Local energies for two electrons on a graph of six sites and eleven bonds

The bonds ⟨ij⟩ are 1–2, 1–3, 1–4, 1–5, 2–4, 2–6, 3–4, 3–5, 3–6, 4–5, 5–6. An up and a down electron hop with amplitude −t, and have energy U on the same site and V on bonded sites. Enclose the lowest eigenvalue E₀ for
  (a) t = 1 on 1–4, 2–6, 3–5 and 2 elsewhere; U = 3; V = −1
  (b) t = 1; U = −8; V = 0

Bounds are rounded outwards (lower ones down, upper ones up). Percentages come from the rounded numbers as printed.

(a) Let ψ depend on the particles' sites, in the order named. No off-diagonal element is positive, so by Perron–Frobenius some ground state is nonnegative and has every symmetry. Up to the site permutations (1 3 4 5)(2 6) and (1 4), and exchanging the electrons, the amplitudes (with their weights) are ψ₁ on [1,1] (4), ψ₂ on [1,2] (8), ψ₃ on [1,3] (8), ψ₄ on [1,4] (4), ψ₅ on [1,6] (8), ψ₆ on [2,2] (2), ψ₇ on [2,6] (2). The weight w counts the configurations that share an amplitude. H is symmetric for the squared norm Σ wψ², and ⟨H⟩ = Σ wψ(Hψ)/Σ wψ². On the amplitudes, H acts as
  (Hψ)₁ = 3ψ₁ − 4ψ₂ − 8ψ₃ − 2ψ₄
  (Hψ)₂ = −2ψ₁ − 2ψ₂ − 2ψ₄ − 5ψ₅ − 2ψ₆
  (Hψ)₃ = −4ψ₁ − 3ψ₃ − 4ψ₄ − 4ψ₅
  (Hψ)₄ = −2ψ₁ − 4ψ₂ − 8ψ₃ − ψ₄
  (Hψ)₅ = −5ψ₂ − 4ψ₃ − ψ₅ − 2ψ₇
  (Hψ)₆ = −8ψ₂ + 3ψ₆ − 2ψ₇
  (Hψ)₇ = −8ψ₅ − 2ψ₆ − ψ₇
The row sums are −11, −13, −15, −15, −12, −7, −11, so E₀ ≥ −15 (Gershgorin).

For any positive ψ, the lowest level is a weighted average of the entry-by-entry ratios Hψ/ψ, as the overlap of ψ with that nonnegative ground state shows. So the least ratio is a lower bound (Barta), while ⟨H⟩ is an upper bound. ψ = (4, 4, 5, 5, 4, 3, 3) gives Hψ = (−54, −52, −67, −69, −50, −29, −41), with ratios of about −13.5, −13, −13.4, −13.8, −12.5, −9.67, −13.67. The least gives E₀ ≥ −69/5 = −13.8, and ⟨H⟩ = (−864 − 1664 − 2680 − 1380 − 1600 − 174 − 246)/(64 + 128 + 200 + 100 + 128 + 18 + 18) = −538/41 ≤ −13.1219.

ψ = (12, 11, 15, 16, 11, 7, 9) gives Hψ = (−160, −147, −201, −204, −144, −85, −111), with ratios of about −13.33, −13.36, −13.4, −12.75, −13.09, −12.14, −12.33. The least gives E₀ ≥ −67/5 = −13.4, and ⟨H⟩ = (−7680 − 12936 − 24120 − 13056 − 12672 − 1190 − 1998)/(576 + 968 + 1800 + 1024 + 968 + 98 + 162) ≤ −13.1615.

ψ = (57, 52, 71, 73, 51, 31, 39) gives Hψ = (−751, −681, −937, −963, −673, −401, −509), with ratios of about −13.18, −13.10, −13.20, −13.19, −13.20, −12.94, −13.05. The least gives E₀ ≥ −937/71 ≥ −13.1972, and ⟨H⟩ = (−171228 − 283296 − 532216 − 281196 − 274584 − 24862 − 39702)/(12996 + 21632 + 40328 + 21316 + 20808 + 1922 + 3042) ≤ −13.1680.

Hence −13.1972 ≤ E₀ ≤ −13.1680, a gap of 0.24% of the trial energy's depth below the best unsymmetrized configuration (at −1). Numerically (uncertified) E₀ ≈ −13.1684, so the lower bound has 99% of the slack.

(b) Now
  (Hψ)₁ = −8ψ₁ − 2ψ₂ − 4ψ₃ − 2ψ₄
  (Hψ)₂ = −ψ₁ − ψ₂ − ψ₄ − 3ψ₅ − ψ₆
  (Hψ)₃ = −2ψ₁ − 2ψ₃ − 2ψ₄ − 2ψ₅
  (Hψ)₄ = −2ψ₁ − 2ψ₂ − 4ψ₃
  (Hψ)₅ = −3ψ₂ − 2ψ₃ − ψ₅ − ψ₇
  (Hψ)₆ = −4ψ₂ − 8ψ₆ − 2ψ₇
  (Hψ)₇ = −4ψ₅ − 2ψ₆
The row sums are −16, −7, −8, −8, −7, −14, −6, so E₀ ≥ −16.

ψ = (5, 2, 2, 2, 2, 4, 2) gives Hψ = (−56, −19, −22, −22, −14, −44, −16), with ratios −11.2, −9.5, −11, −11, −7, −11, −8. The least gives E₀ ≥ −56/5 = −11.2, and ⟨H⟩ = (−1120 − 304 − 352 − 176 − 224 − 352 − 64)/(100 + 32 + 32 + 16 + 32 + 32 + 8) = −72/7 ≤ −10.2857.

ψ = (16, 4, 6, 6, 3, 8, 3) gives Hψ = (−172, −43, −62, −64, −30, −86, −28), with ratios of about −10.75, −10.75, −10.33, −10.67, −10, −10.75, −9.33. The least gives E₀ ≥ −43/4 = −10.75, and ⟨H⟩ = (−11008 − 1376 − 2976 − 1536 − 720 − 1376 − 168)/(1024 + 128 + 288 + 144 + 72 + 128 + 18) = −9580/901 ≤ −10.6326.

ψ = (76, 19, 27, 28, 13, 38, 12) gives Hψ = (−810, −200, −288, −298, −136, −404, −128), with ratios of about −10.66, −10.53, −10.67, −10.64, −10.46, −10.63, −10.67. The least gives E₀ ≥ −32/3 ≥ −10.6667, and ⟨H⟩ = (−246240 − 30400 − 62208 − 33376 − 14144 − 30704 − 3072)/(23104 + 2888 + 5832 + 3136 + 1352 + 2888 + 288) ≤ −10.6397.

Hence −10.6667 ≤ E₀ ≤ −10.6397, a gap of 1.0% of the trial energy's depth below the best unsymmetrized configuration (at −8). Numerically E₀ ≈ −10.6402, so the lower bound has 98% of the slack.